Casimir bounds for a Heisenberg magnet on an infinite decorated chain of five sites per cell

Site i has spin sᵢ and spin vector Sᵢ (ħ = 1). H is the sum of h over all shifts of the site numbers by multiples of 5. Enclose the ground-state energy per cell, e₀, for
  (a) h = S₁·S₂ + S₁·S₄ + S₂·S₃ + S₃·S₅ + 2S₃·S₈ + 2S₄·S₅ + S₄·S₈ + 2S₄·S₉ + S₅·S₆, with spin 1/2 on sites 1, 2, 3 and 5; 5/2 on site 4
  (b) h = S₁·S₂ + S₁·S₄ + S₂·S₃ + S₃·S₅ + 2S₃·S₈ + 3S₄·S₅ + S₄·S₈ + S₄·S₉ + S₅·S₆, with spin 1 on sites 1 and 2; 3/2 on site 3; 2 on sites 4 and 5
  (c) h = S₁·S₂ + 2S₁·S₄ + S₂·S₃ − S₃·S₅ + 2S₃·S₈ + 2S₄·S₅ − S₄·S₈ + S₄·S₉ + S₅·S₆, with spin 1 on sites 1, 2, 3 and 4; 1/2 on site 5

Bounds are rounded outwards (lower ones down, upper ones up). Percentages come from the rounded numbers as printed.

(a) Giving each term its own lowest eigenvalue, e₀ ≥ −29. Larger blocks can do better, and the addition of angular momenta solves some of them. Translates of a term count as the same term.

If the spins of two groups of sites add up to p ≥ q, the scalar product of their spin vectors is at least −q(p + 1). Allowing stars (a site with some of its neighbours), write h as the sum of the left sides in
  S₁·S₂ ≥ −(1/2)·(3/2) = −3/4
  S₈·(S₃ + S₇ + S₁₀ + S₁₃) ≥ −(1/2)·3 = −3/2
  S₉·(S₄ + S₆ + S₁₀ + S₁₃ + S₁₄) ≥ −(5/2)·(15/2) = −75/4
  S₅·(S₄ + S₆) ≥ −(1/2)·4 = −2
The shared terms add up: 1·2 = 2 for S₃·S₈, S₄·S₉; 1 + 1 = 2 for S₄·S₅. So e₀ ≥ −23. Allowing bipartite blocks (two groups with every bond between them) gains nothing.

For an upper bound, take the state, repeated every ten sites, with
  S₁ᶻ = S₅ᶻ = S₈ᶻ = −1/2, S₁₀ᶻ = S₂ᶻ = S₃ᶻ = S₆ᶻ = S₇ᶻ = 1/2, S₄ᶻ = 5/2, S₉ᶻ = −5/2
A bond between separate factors of the state gives ⟨Sᵢᶻ⟩⟨Sⱼᶻ⟩. Two cells give e₀ ≤ [(−1/2)·(1/2) + (−1/2)·(5/2) + (1/2)·(1/2) + (1/2)·(−1/2) + 2·(1/2)·(−1/2) + 2·(5/2)·(−1/2) + (5/2)·(−1/2) + 2·(5/2)·(−5/2) + (−1/2)·(1/2) + (1/2)·(1/2) + (1/2)·(−5/2) + (1/2)·(−1/2) + (−1/2)·(1/2) + 2·(−1/2)·(1/2) + 2·(−5/2)·(1/2) + (−5/2)·(1/2) + 2·(−5/2)·(5/2) + (1/2)·(−1/2)]/2 = −37/2 = −18.5.

Hence −23 ≤ e₀ ≤ −18.5, a gap of 24% of the trial energy's depth below the spectrum's mean (at 0).

(b) Term by term, e₀ ≥ −51.

Allowing stars, write h as the sum of the left sides in
  (5/2)S₄·S₅ ≥ −(5/2)·2·3 = −15
  (1/2)S₆·(S₅ + S₇) ≥ −(1/2)·1·4 = −2
  (1/2)S₆·(S₅ + S₇ + S₉) ≥ −(1/2)·1·6 = −3
  (1/2)S₈·(S₃ + S₇ + S₁₀ + S₁₃) ≥ −(1/2)·(3/2)·7 = −21/4
  (1/2)S₈·(S₃ + S₄ + S₇ + S₁₀ + S₁₃) ≥ −(1/2)·(3/2)·9 = −27/4
  (1/2)S₉·(S₄ + S₆ + S₁₀ + S₁₃ + S₁₄) ≥ −(1/2)·2·(19/2) = −19/2
Here 5/2 + 1/2 = 3 for S₄·S₅; 1/2 + 1/2 = 1 for S₅·S₆, S₁·S₂, S₁·S₄, S₂·S₃, S₃·S₅, S₄·S₈; (1/2)·2 + (1/2)·2 = 2 for S₃·S₈; (1/2)·2 = 1 for S₄·S₉. So e₀ ≥ −83/2 = −41.5. Allowing bipartite blocks gains nothing.

For an upper bound, take the state, repeated every ten sites, with
  S₁₀ and S₈ + S₉ + S₁₁ + S₁₂ (spin 11/2) coupled to spin 7/2 down, with scalar product −13 and ⟨S₈ᶻ⟩ = −91/66, ⟨S₉ᶻ⟩ = −182/99, ⟨S₁₀ᶻ⟩ = 14/9, ⟨S₁₁ᶻ⟩ = ⟨S₁₂ᶻ⟩ = −91/99
  S₃ᶻ = 3/2, S₄ᶻ = 2, S₅ᶻ = −2, S₆ᶻ = S₇ᶻ = 1
In a group of sites at its largest spin p, Sᵢ acts as sᵢ/p times the group's spin, and an inner bond gives sᵢsⱼ. The moments follow from a rule: if spins p and q are coupled to total spin S with Sᶻ = S, the first has the mean z component [S(S+1) + p(p+1) − q(q+1)]/(2S + 2). Two cells give e₀ ≤ [1 + (−91/99)·2 + (−91/99)·(3/2) + (3/2)·(−2) + 2·(3/2)·(−91/66) + 3·2·(−2) + 2·(−91/66) + 2·(−182/99) − 2 + 1 − 182/99 − 91/66 − 39/11 + 2·(−91/66)·(3/2) + 3·(−52/11) + (−182/99)·(3/2) + (−182/99)·2 − 26/11]/2 = −94/3 ≤ −31.3333.

Hence −41.5 ≤ e₀ ≤ −31.3333, a gap of 32% of the trial energy's depth below the spectrum's mean (at 0).

(c) Term by term, e₀ ≥ −37/2.

Allowing stars, write h as the sum of the left sides in
  −S₃·S₅ ≥ −1/2
  −S₄·S₈ ≥ −1
  S₄·S₅ ≥ −(1/2)·2 = −1
  S₆·(S₅ + S₇ + S₉) ≥ −1·(7/2) = −7/2
  S₈·(S₃ + S₇ + S₁₃) ≥ −1·4 = −4
  (1/2)S₄·(S₁ + S₅) ≥ −(1/2)·1·(5/2) = −5/4
  (1/2)S₉·(S₄ + S₆ + S₁₀ + S₁₄) ≥ −(1/2)·1·(9/2) = −9/4
Here 1 + 1/2 + 1/2 = 2 for S₄·S₅, S₁·S₄; 1·2 = 2 for S₃·S₈; (1/2)·2 = 1 for S₄·S₉. So e₀ ≥ −27/2 = −13.5. Allowing bipartite blocks gains nothing.

For an upper bound, take the state, repeated every ten sites, with
  S₅ + S₇ + S₉ (spin 5/2) and S₆ coupled to spin 3/2 up, with scalar product −7/2 and ⟨S₅ᶻ⟩ = 21/50, ⟨S₆ᶻ⟩ = −3/5, ⟨S₇ᶻ⟩ = ⟨S₉ᶻ⟩ = 21/25
  S₁ᶻ = S₃ᶻ = 1, S₁₀ᶻ = −1/2, S₂ᶻ = S₄ᶻ = S₈ᶻ = −1
Two cells give e₀ ≤ [−1 + 2·(−1) − 1 − 21/50 + 2·(−1) + 2·(−1)·(21/50) − (−1)·(−1) + (−1)·(21/25) − 7/10 − 7/5 + 2·(−7/5) + (21/25)·(−1) − (−1)·(−1/2) + 2·(−1) + 2·(21/25)·(−1/2) − 21/25 + (21/25)·(−1) − 1/2]/2 = −10.18.

Hence −13.5 ≤ e₀ ≤ −10.18, a gap of 33% of the trial energy's depth below the spectrum's mean (at 0).